Anharmonic zero-point energy of XeF₂

In dimensionless normal coordinates q ∈ ℝ⁴, without rotational and Coriolis terms, model XeF₂ by H = Σωᵢ(pᵢ² + qᵢ²)/2 + V₃ + V₄ + 0.006Σqᵢ⁶, with pᵢ = −i∂ᵢ. In cm⁻¹, ω₁ = 545 (Xe–F stretch), ω₂ = 503 (Xe–F stretch), ω₃ = 200 (bend) and ω₄ = 200 (bend), and

V₃ = −54q₁²q₂ − 17q₂³ + 6.5(q₂q₃² + q₂q₄²),
V₄ = 0.87q₁⁴ + 4.5q₁²q₂² − 2.7(q₁²q₃² + q₁²q₄²) + 0.74q₂⁴ − 1.7(q₂²q₃² + q₂²q₄²) + 0.36(q₃⁴ + q₄⁴) + 0.73q₃²q₄².

These are the leading terms, rounded, of a fit to B3LYP/def2-TZVPP gradients, and the sextic wall is added by hand. Bound the lowest eigenvalue E. All claims are about this model, not about experiment.

Bounds, including any figure marked "at least", are rounded outwards (lower ones down, upper ones up), and the threshold for t is rounded up. Widths and percentages come from the printed numbers.

The wall is needed. Without it, the potential along q = t(0, 1, 1, 0) is 351.5t² − 10.5t³ − 0.6t⁴, negative beyond t = 17.0, so a wave packet moved out there has arbitrarily low energy.

The harmonic ground state has energy 724, plus ¾(0.87 + 0.74 + 0.72) + ¼(4.5 − 5.4 − 3.4 + 0.73) = 0.855 from V₄ and 0.045 from the wall. So E ≤ 724.9. At second order, V₃'s mean slopes lower this by 46²/1006 = 2.103, and its three-quantum states by 0.625 (0.458 from q₁²q₂). The result, 722.172, is no bound.

For polynomials Wᵢ(q), ‖(∂ᵢ + Wᵢ)ψ‖² ≥ 0 says that pᵢ² ≥ ∂ᵢWᵢ − Wᵢ². So E ≥ L if the potential plus Σωᵢ(∂ᵢWᵢ − Wᵢ²)/2 − L is a sum of squares. A semidefinite program finds W and Gram matrices of sizes 10, 6, 6, 2, 6, 2, 2 and 1, which are then made exact and checked. The slack is the distance from L to the best upper bound, 722.187, relative to the 2.71 by which the harmonic state lies above that.

terms in Wᵢ | coefficients | L | slack | time
linear | 5 | 408.7 | 11600% | 200 ms
linear, and qᵢ², qᵢ³ | 10 | 670.9 | 1890% | 100 ms
any quadratic (without qᵢ³) | 12 | 643.2 | 2910% | 200 ms
cubic in qᵢ and one other mode | 28 | 721.89 | 11% | 200 ms
any cubic | 28 | 721.89 | 11% | 100 ms

Ritz's method gives E ≤ 722.811 with up to 2 quanta (15 states), 722.189 with up to 4 quanta (70 states) and 722.187 with up to 6 quanta (210 states). Up to 14 quanta change none of these digits.

The last certificate's largest terms are

W₁ ≈ 0.9978q₁ − 0.0673q₁q₂ − 0.0021q₁q₃² − 0.0021q₁q₄² + 0.0016q₁q₂²
W₂ ≈ 0.9984q₂ − 0.0645 − 0.034q₁² − 0.0337q₂² + 0.007q₃²
W₃ ≈ 1.0001q₃ + 0.0147q₂q₃ − 0.0073q₁²q₃ − 0.0045q₂²q₃ + 0.0018q₃³
W₄ ≈ 1.0001q₄ + 0.0147q₂q₄ − 0.0073q₁²q₄ − 0.0045q₂²q₄ + 0.0018q₄³

To first order, −54q₁²q₂ calls for 2·(−54)/1593 = −0.068 as the coefficient of q₁q₂ in W₁; the optimum has −0.067. The dual program is a relaxation: it minimizes the energy over moments of q that obey just these inequalities. The next table gives the fall in L when one Wᵢ alone is kept linear, and uncertified moments for linear W / cubic W / the best Ritz state.

mode | loss | ⟨q⟩ | ⟨q²⟩ | ⟨q⁴⟩
1 (545) | 66 | 0 | 1.119 / 0.505 / 0.505 | 127.74 / 0.63 / 0.76
2 (503) | 36 | 0.040 / 0.092 / 0.092 | 0.698 / 0.513 / 0.513 | 49.38 / 0.67 / 0.80
3 (200) | 0.18 | 0 | 0.936 / 0.501 / 0.500 | 89.40 / 0.75 / 0.75
4 (200) | 0.18 | 0 | 0.936 / 0.501 / 0.500 | 89.40 / 0.75 / 0.75

Of the first row's slack, the second row (one-mode terms) removes 84%, and the fourth (those and pairs of modes) 99.905%. For this model of XeF₂, 721.89 ≤ E ≤ 722.187, a width of 0.041% of E. The harmonic value 724 is too high by at least 1.8, and the second-order one is not excluded. With the wall raised from 0.006, the same methods give [722.09, 722.28] (width 0.19) at 0.018 and [722.35, 722.61] (width 0.26) at 0.06.

Gaps and ratios use the printed bounds unless stated. Intermediate decimals and uncertified values are each rounded from full precision. The final lower bound is the row 'any cubic', and needs its whole certificate, not just the terms printed.